62 particles with the logarithmic repulsion −ln r in a periodic 2D cell

62 identical classical particles lie in a periodic cell of area 62, which is a 60° rhombus. They and their images interact by v(r) = −ln r, in a uniform neutralizing background. Enclose e₀, the least value of the energy per particle e.

Bounds, including those on the frustration, are rounded outwards (lower ones down, upper ones up). Gaps come from the printed bounds.

The edges are 8.461, 8.461, and the wave exp(2πik·x) with indices (n₁ n₂) has k² = q/53.694, where q = n₁² + n₂² − n₁n₂. Take Ewald's split v = s + w with s = ½E₁(πr²), and let a hat denote the Fourier transform. Then e = b + ½ Σ s(r) + ½ Σ m ŵ(k). The first sum is over a particle's partners and images, averaged over particles, and the second over k ≠ 0, with m = |Σ exp(2πik·x)|²/3844. The constant is b = [−ŝ(0) − w(0)]/2 = −0.6804864. Both sums are nonnegative, so e₀ ≥ −0.6805.

A Bravais lattice fits if its reciprocal basis has integer indices with determinant ±62. The best found are:
basis | q | first three r (partners) | ½ Σ s | ½ Σ m ŵ | e, at most
(8 6) (5 −4) | 52, 61 | 0.984 (2), 1.066 (2), 1.213 (2) | 0.010288 | 0.012864 | −0.657334
(8 2) (1 8) | 52, 57 | 0.984 (2), 1.03 (2), 1.302 (2) | 0.01089 | 0.01368 | −0.65591
(5 8) (9 2) | 49, 67 | 0.955 (2), 1.117 (2), 1.19 (2) | 0.01093 | 0.01377 | −0.65578
(1 7) (9 1) | 43, 73 | 0.895 (2), 1.166 (2), 1.251 (2) | 0.01421 | 0.01845 | −0.6478
The best of 304 numerical descents is lower by 0.002063. A particle's nearest partners average 0.1 at 0.93, 0.19 at 0.97, 0.39 at 1.02–1.03, 4.16 at 1.04–1.10, 0.58 at 1.11–1.12 and 0.39 at 1.14–1.15, and its verified energy gives e₀ ≤ −0.659397.

Following Delsarte and Yudin, move a function g(x) = Σ g_k cos(2πk·x)/62 from the first sum to the second. Both stay nonnegative if g lies below s summed over images and g_k ≥ −ŵ(k), and the bound rises by [g₀ − g(0)]/2. Linear programs find g, and Taylor bounds on boxes prove the inequality. Gaps are relative to the 0.0211 between b and the upper bound. Unused waves have g_k = 0, so their ½ Σ m ŵ is dropped, which is listed for the best trial on the same scale. The relaxed (dual) optimum can give an unused wave an impossible m ≤ −0.002, and the first with k² < 5.5 is named.
q up to | waves | lower bound | gap | dropped | violated | seconds
16 | 60 | −0.6793 | 94% | 55% | m(5 3) = −0.22 | 0.2
36 | 126 | −0.6738 | 68% | 54% | m(7 4) = −0.19 | 0.4
57 | 210 | −0.6718 | 59% | 49% | m(10 6) = −0.062 | 0.4
117 | 432 | −0.66079 | 6.6% | under 0.1% | m(11 11) = −0.14 | 0.4
175 | 648 | −0.66054 | 5.4% | under 0.1% | m(15 11) = −0.022 | 1.4
268 | 966 | −0.660534 | 5.4% | under 0.1% | m(19 11) = −0.0057 | 0.7
So −0.660534 ≤ e₀ ≤ −0.659397.

Some waves of the best certificate, with m averaged over those related by symmetry (uncertified; 0 means zero within the solvers' tolerance):
indices | number | q | k | ŵ | ŵ + g_k | m, relaxed | m, trial
(1 1) | 6 | 1 | 0.136 | 8.06 | 8.06 | 0 | 3×10⁻⁸
(2 1) | 6 | 3 | 0.236 | 2.39 | 2.39 | 0 | 6×10⁻⁷
(2 2) | 6 | 4 | 0.273 | 1.69 | 1.69 | 0 | 1×10⁻⁷
(5 3) | 12 | 19 | 0.595 | 0.148 | 0.132 | 0 | 0.00014
(7 4) | 12 | 37 | 0.830 | 0.0265 | 0.0136 | 0 | 0.00041
(7 5) | 12 | 39 | 0.852 | 0.0224 | 0.00999 | 0 | 9×10⁻⁶
(7 6) | 12 | 43 | 0.895 | 0.0161 | 0.00510 | 0 | 0.00078
(8 4) | 6 | 48 | 0.945 | 0.0107 | 0.00234 | 0 | 0.0012
(7 7) | 6 | 49 | 0.955 | 0.00992 | 0.0014 | 0 | 0.0076
(8 5) | 12 | 49 | 0.955 | 0.00992 | 0.0018 | 0 | 0.00078
(8 6) | 12 | 52 | 0.984 | 0.00784 | 0.00075 | 0 | 0.0050
(8 7) | 12 | 57 | 1.030 | 0.00534 | 0 | 0.0053 | 0.0097
(9 5) | 12 | 61 | 1.066 | 0.00395 | 0 | 0.23 | 0.41
(9 6) | 12 | 63 | 1.083 | 0.00340 | 0 | 0.27 | 0.0067
(8 8) | 6 | 64 | 1.092 | 0.00316 | 1.1×10⁻⁵ | 0.00035 | 0.0072
(9 7) | 12 | 67 | 1.117 | 0.00253 | 0.00016 | 0 | 0.0044
(9 8) | 12 | 73 | 1.166 | 0.00163 | 0.00057 | 0 | 0.0034
(10 5) | 6 | 75 | 1.182 | 0.00142 | 0.00036 | 0 | 0.025
(10 6) | 12 | 76 | 1.190 | 0.00132 | 0.00046 | 0 | 0.015
(10 7) | 12 | 79 | 1.213 | 0.00106 | 0.00073 | 0 | 0.0041
(9 9) | 6 | 81 | 1.228 | 0.000923 | 0.0011 | 0 | 0.0024
Over all waves, and from unrounded values, the trial's ½ Σ (ŵ + g_k) m is 59% of the gap, with 10% from (5 3), and its pairs' s − g is the rest.

The infinite triangular crystal has e = −0.6605587. This cell provably frustrates it, by between 2.4×10⁻⁵ and 0.0012 per particle.